A particle in a polyiamond of 39 triangles

·· ▲A ▼B ▲C ·· ▲D ·· ··
·· ·· ▲E ▼F ▲G ▼H ▲I ▼J
·· ▲K ▼L ▲M ▼N ▲O ▼P ▲Q
·· ▼R ▲S ▼T ▲U ▼V ▲W ▼X
▼Y ▲Z ▼a ▲b ▼c ▲d ▼e ▲f
·· ▼g ▲h ▼i ▲j ▼k ▲l ▼m

These equilateral triangles of side 1 are joined along their common edges. Bound the lowest eigenvalue λ₁ of the continuum −∇² with hard walls. Where is the particle?

Bounds are rounded outwards (lower ones down, upper ones up), and the tabulated levels μ are rounded down. Gaps come from the printed bounds.

The area is 39√3/4, so Faber–Krahn gives λ₁ ≥ 1.075. Along the three lattice directions, chord lengths ℓ are at most (6, 5, 4) in N, O and V; (5, 5, 4) in M, T, U and c; (6, 4, 4) in W and e. Each chord costs at least π²/ℓ², |∇ψ|² is 2/3 of the three squared derivatives' sum, and no triangle, listed or not, has a smaller Σ1/ℓ² than the first, so λ₁ ≥ (2π²/3)(1/36 + 1/25 + 1/16) ≥ 0.8571.

Crouzeix–Raviart functions are linear on each triangle and match only at edge midpoints. Their lowest level μ obeys μu = 16u − 4s, where s sums u over the other edges of an edge's two triangles. By Collatz–Wielandt, the largest s/u for any positive u on the 48 inner edges bounds μ from below:

edge | u | s | s/u ≤
AB | 2 | 7 | 3.500
BC | 7 | 2 + 22 = 24 | 3.429
CF | 22 | 7 + 27 + 45 = 79 | 3.591
DH | 23 | 47 + 37 = 84 | 3.653
EF | 27 | 22 + 33 + 45 = 100 | 3.704
EL | 33 | 27 + 31 + 61 = 119 | 3.607
FG | 45 | 22 + 27 + 47 + 68 = 164 | 3.645
GH | 47 | 23 + 45 + 68 + 37 = 173 | 3.681
GN | 68 | 45 + 47 + 79 + 81 = 252 | 3.706
HI | 37 | 23 + 47 + 22 + 44 = 136 | 3.676
IJ | 22 | 37 + 44 = 81 | 3.682
IP | 44 | 37 + 22 + 67 + 36 = 162 | 3.682
KL | 31 | 33 + 20 + 61 = 114 | 3.678
KR | 20 | 31 + 42 = 73 | 3.650
LM | 61 | 33 + 31 + 79 + 83 = 226 | 3.705
MN | 79 | 68 + 61 + 83 + 81 = 293 | 3.709
MT | 83 | 61 + 79 + 75 + 92 = 307 | 3.699
NO | 81 | 68 + 79 + 67 + 85 = 299 | 3.692
OP | 67 | 44 + 81 + 85 + 36 = 246 | 3.672
OV | 85 | 81 + 67 + 92 + 74 = 314 | 3.695
PQ | 36 | 44 + 67 + 21 = 132 | 3.667
QX | 21 | 36 + 41 = 77 | 3.667
RS | 42 | 20 + 75 + 60 = 155 | 3.691
ST | 75 | 83 + 42 + 60 + 92 = 277 | 3.694
Sa | 60 | 42 + 75 + 43 + 62 = 222 | 3.700
TU | 92 | 83 + 75 + 92 + 90 = 340 | 3.696
UV | 92 | 85 + 92 + 90 + 74 = 341 | 3.707
Uc | 90 | 92 + 92 + 75 + 74 = 333 | 3.700
VW | 74 | 85 + 92 + 41 + 56 = 274 | 3.703
WX | 41 | 21 + 74 + 56 = 151 | 3.683
We | 56 | 74 + 41 + 58 + 34 = 207 | 3.697
YZ | 17 | 43 + 20 = 63 | 3.706
Za | 43 | 60 + 17 + 20 + 62 = 159 | 3.698
Zg | 20 | 17 + 43 + 13 = 73 | 3.650
ab | 62 | 60 + 43 + 75 + 52 = 230 | 3.710
bc | 75 | 90 + 62 + 52 + 74 = 278 | 3.707
bi | 52 | 62 + 75 + 26 + 29 = 192 | 3.693
cd | 74 | 90 + 75 + 58 + 50 = 273 | 3.690
de | 58 | 56 + 74 + 50 + 34 = 214 | 3.690
dk | 50 | 74 + 58 + 28 + 24 = 184 | 3.680
ef | 34 | 56 + 58 + 12 = 126 | 3.706
fm | 12 | 34 + 10 = 44 | 3.667
gh | 13 | 20 + 26 = 46 | 3.539
hi | 26 | 52 + 13 + 29 = 94 | 3.616
ij | 29 | 52 + 26 + 28 = 106 | 3.656
jk | 28 | 50 + 29 + 24 = 103 | 3.679
kl | 24 | 50 + 28 + 10 = 88 | 3.667
lm | 10 | 12 + 24 = 36 | 3.600

So μ ≥ 16 − 4×115/31 = 36/31, from ab. Liu's bound 1/λ₁ ≤ 1/μ + (0.1893h)² allows for what such functions miss on triangles of side h. With h = 1 it gives λ₁ ≥ 1.114. From above, take a continuous piecewise linear ψ with these values on the lattice with h = 1/2, where dots lie on the wall:

         ·   ·   ·       ·
       ·   0   0   ·   ·   ·
     ·   ·   ·   2   ·   2   ·   ·   ·
           ·   5   7   7   5   2   ·
         ·   6  11  13  11   7   ·
       ·   7  13  16  16  13   7   ·
     ·   5  12  18  20  18  12   5   ·
       ·   8  16  20  20  16   8   ·
 ·   ·   ·  11  17  19  17  11   ·
   ·   2   7  13  16  16  12   6   ·
     ·   3   8  11  12  11   7   3   ·
       ·   3   5   6   6   5   3   ·
         ·   ·   ·   ·   ·   ·   ·

With Σψ² = 7182 and Σψψ′ = 19679 over neighbouring pairs, λ₁ ≤ 32(21546 − 19679)/(21546 + 19679) ≤ 1.450. On finer meshes, the same two methods give:

h | edges | μ | lower | upper | gap/upper | time
1/2 | 213 | 1.3114 | 1.296 | 1.441 | 10% | 20 ms
1/4 | 894 | 1.3439 | 1.339 | 1.391 | 3.7% | 30 ms
1/8 | 3660 | 1.3565 | 1.355 | 1.375 | 1.5% | 90 ms
1/16 | 14808 | 1.3615 | 1.3612 | 1.3685 | 0.53% | 1.0 s (also bounding λ₂ to λ₅)

Given λ₂ ≥ 2.84 from the last mesh, Lehmann–Goerisch with 3189 quartic functions narrows this to 1.364826 ≤ λ₁ ≤ 1.364857.

From the largest down, the probabilities in the best trial state, and in brackets those of the Crouzeix–Raviart eigenvector at h = 1 (both uncertified), are U 10.7% (9.8%), T 8.7% (8.2%), V 8.7% (8.2%), c 8.1% (7.5%), O 6.9% (6.9%), M 6.8% (6.5%), N 6.6% (6.6%), b 5.1% (4.8%), d 4.8% (4.4%), S 4.1% (4.3%), W 3.9% (4.0%), a 3.3% (3.7%) and the other 27 together 22.3% (25.1%).